Moment hierarchy for the transverse-field Ising ferromagnet on a 1/8-depleted square lattice, J = (−0.2, −1), h = 1.2

Spins 1/2 with Pauli matrices X, Y, Z sit on an infinite square lattice with 1/8 of its sites removed. Its 2D cell has seven sites (A1, A2, B, C1 to C4), and C4(1,0) is C4 shifted by (1,0) cells. Each cell's twelve bonds form two symmetry classes:
class 1, J₁ = −0.2: A1–C1, A1–C2, A1–C3, A1–C4(1,0), A2–C1, A2–C2(0,−1), A2–C3(−1,−1), A2–C4 (making a connected net)
class 2, J₂ = −1: B–C1, B–C2, B–C3(−1,0), B–C4 (making four-arm stars)
H = Σ J ZᵢZⱼ − h Σ Xᵢ counts each bond once, with h = 1.2. Bound the ground-state energy per site, e.

Bounds and proved ranges are rounded outwards (lower ends down, upper ends up). Gaps and percentages come from the printed numbers.

Let z₁, z₂ be the means of ⟨ZZ⟩ over each class and x(A), x(B), x(C) those of ⟨X⟩ over each letter's sites. Then e = −(8/35)z₁ − (4/7)z₂ − (12/35)x(A) − (6/35)x(B) − (24/35)x(C). Squares give a first bound. Products are symmetrized, so that anticommuting strings cancel, and a string outside H is bounded by ±1.
Call A1 site 0 and C1, C2, C3, C4(1,0) sites 1 to 4, with T₁ = Z₀Z₁+Z₀Z₂+Z₀Z₃+Z₀Z₄ and T₂ = X₀. For V = −1.2 + 0.17 T₁ + T₂,
  0 ≤ V² = 1.44 − 0.408 T₁ − 2.4 T₂ + 0.0289 T₁² + 0.34 T₁T₂ + T₂².
On average T₁ = 4z₁, T₂ = x(A), T₁² ≤ 16, T₁T₂ = 0 and T₂² = 1, so −1.632 z₁ − 2.4 x(A) ≥ −2.9024.
Call B site 0 and C1, C2, C4, C3(−1,0) sites 1 to 4, with T₁ = Z₀Z₁+Z₀Z₂+Z₀Z₃+Z₀Z₄ and T₂ = X₀. For V = −1.2 + 0.17 T₁ + T₂,
  0 ≤ V² = 1.44 − 0.408 T₁ − 2.4 T₂ + 0.0289 T₁² + 0.34 T₁T₂ + T₂².
On average T₁ = 4z₂, T₂ = x(B), T₁² ≤ 16, T₁T₂ = 0 and T₂² = 1, so −1.632 z₂ − 2.4 x(B) ≥ −2.9024.
Call C1 site 0 and A1, A2, B sites 1 to 3, with T₁ = Z₀Z₁+Z₀Z₂, T₂ = Z₀Z₃ and T₃ = X₀. For V = −1.2 + 0.67 T₂ + T₃,
  0 ≤ V² = 1.44 − 1.608 T₂ − 2.4 T₃ + 0.4489 T₂² + 1.34 T₂T₃ + T₃².
On average T₂ = z₂, T₃ = x(C), T₂² = 1, T₂T₃ = 0 and T₃² = 1, so −1.608 z₂ − 2.4 x(C) ≥ −2.8889.
Multiplying by 0.1401, 0.06863 and 2/7 and adding gives e ≥ −1.43122 + R, with the remainder R = 0.00008 z₁ + 0.000005 z₂ − 0.00662 x(A) − 0.00672 x(B) (rounded away from zero). Since z₁ ≥ −1, z₂ ≥ −1, x(A) ≤ 1 and x(B) ≤ 1, R ≥ −0.01343. So e ≥ −1.4447.

Any state bounds e from above. These repeat a unit along the given cell vectors, perhaps with commuting or disjoint gates on top, so that interval arithmetic can evaluate them on the infinite lattice.
optimized unit | repeated by | e ≤
seven unentangled spins | (1,0) (0,1) | −1.3040
seven spins with 12 commuting gates exp(−iθSᶻSᶻ), one a bond, in local axes | (1,0) (0,1) | −1.3204
one 14-site cluster | (1,0) (0,2) | −1.3364
one 14-site cluster joined by two 4-site and one 3-site gate | (1,0) (0,2) | −1.3415

The matrix ⟨P†Q⟩ over any list of operators is positive semidefinite in every state. A ground state averaged over symmetries keeps its energy, so entries can be equated under translations and 8 point operations, and many vanish or coincide by spin symmetries and time reversal. Optimizing over the remaining entries, or moments, is a semidefinite program, whose dual certificate is verified in interval arithmetic. Lists are centred on A1, B and C1, with 1 included, and reach is the sum of an operator's sites' distances from the centre, in bonds. For example, with A1, C1, C2, C3 as sites 0 to 3, the matrix's real part includes
P \ Q | Z₀ | Z₁ | Z₂ | Z₃ | iY₀
Z₀ | 1 | z₁ | z₁ | z₁ | x(A)
Z₁ | z₁ | 1 | ⟨Z₁Z₂⟩ | ⟨Z₁Z₃⟩ | 0
Z₂ | z₁ | ⟨Z₁Z₂⟩ | 1 | ⟨Z₂Z₃⟩ | 0
Z₃ | z₁ | ⟨Z₁Z₃⟩ | ⟨Z₂Z₃⟩ | 1 | 0
iY₀ | x(A) | 0 | 0 | 0 | 1

rung | operators added (how many at each centre) | moments | e ≥ | relative gap to −1.3415 | uncertified z₁, z₂, x(A), x(B), x(C) | seconds
1 | X, Y, Z to reach 1 (15+15+12); H's own bond strings to reach 1 (4+4+3) | 35 | −1.3731 | 2.4% | 0.31, 0.56, 0.91, 0.65, 0.81 | <0.1
2 | X, Y, Z to reach 2 (33+27+33); H's own bond strings to reach 3 (12+12+12) | 129 | −1.3600 | 1.4% | 0.23, 0.56, 0.94, 0.62, 0.81 | <0.1
3 | other Pauli strings on bonds to reach 1 (32+32+24) | 256 | −1.3496 | 0.60% | 0.22, 0.53, 0.94, 0.62, 0.83 | 0.1
4 | products of spins two steps apart to reach 2 (108+90+90) | 849 | −1.3463 | 0.36% | 0.20, 0.51, 0.95, 0.63, 0.84 | 0.7
5 | three-spin products to reach 2 (162+162+81) | 978 | −1.3458 | 0.32% | 0.19, 0.50, 0.95, 0.63, 0.85 | 2
6 | X, Y, Z to reach 4 (105+87+102); H's own bond strings to reach 5 (28+20+24) | 4393 | −1.3433 | 0.13% | 0.16, 0.49, 0.96, 0.65, 0.85 | 26
Three-spin products live on connected triples.

Starting from rung 5's −1.3458, each group of operators is either dropped or extended by one shell, and the extensions' gains were used to choose rung 6:
operators | e ≥ if dropped | next reach (how many) | moments | e ≥ if extended
X, Y, Z | −1.3459 | 3 (69+51+57) | 2103 | −1.3440
H's own bond strings | −1.3467 | 5 (28+20+24) | 1569 | −1.3457
other Pauli strings on bonds | −1.3461 | 3 (96+96+96) | 2489 | −1.3453
products of spins two steps apart | −1.3474 | not run | – | –
three-spin products | −1.3463 | not run | – | –
Dropping products of spins two steps apart costs most, 0.0016 or 37% of that rung's gap. Of the extensions that were run, that of X, Y, Z gains most, 0.0018 or 42% of that rung's gap. Adding other Pauli strings on bonds gained 0.0104 at first, but only 0.0003 of that is lost by dropping them now.

Rung 6 raises the −1.4447 worked out above to −1.3433, with a separate certificate that isn't printed. So −1.3433 ≤ e ≤ −1.3415. Quantum Monte Carlo on 1008 sites at temperature 1/10 gives an uncertified −1.3422 ± 0.0006. Minimizing and maximizing a mean under rung 5 and e ≤ −1.3415 bounds it too.
symmetry-averaged mean | rung 6, uncertified | best trial state | proved range
z₁ | 0.158 | 0.130 | 0.094 to 0.300
z₂ | 0.491 | 0.482 | 0.410 to 0.594
x(A) | 0.963 | 0.971 | not run
x(B) | 0.649 | 0.659 | not run
x(C) | 0.853 | 0.861 | 0.778 to 0.900
ZZ on A1–B (2 steps) | 0.162 | not run | 0.080 to 0.359
ZZ on A1–A2 (2 steps) | 0.048 | not run | −0.047 to 0.226
ZZ on A1–C4 (3 steps) | 0.108 | not run | 0.040 to 0.272
ZZ on A1–C1(0,1) (3 steps) | 0.042 | not run | not run
ZZ on A1–A1(1,0) (4 steps) | 0.058 | not run | not run

At other values of h, rung 5 and a state with commuting gates, its repeating unit and angles chosen afresh for each row, give these bounds, beside some of the rung's uncertified means:
h | e ≥ | e ≤ | relative gap | x(A) | x(B) | x(C) | ZZ on A1–B
0.45 | −0.8802 | −0.8797 | 0.057% | 0.52 | 0.13 | 0.33 | 0.85
0.7 | −0.9920 | −0.9885 | 0.35% | 0.73 | 0.25 | 0.52 | 0.66
0.95 | −1.1492 | −1.1367 | 1.1% | 0.87 | 0.43 | 0.71 | 0.43
1.45 | −1.5659 | −1.5562 | 0.62% | 0.98 | 0.75 | 0.91 | 0.12
1.7 | −1.7966 | −1.7906 | 0.34% | 0.99 | 0.82 | 0.94 | 0.08
2.2 | −2.2728 | −2.2700 | 0.12% | 0.99 | 0.89 | 0.97 | 0.04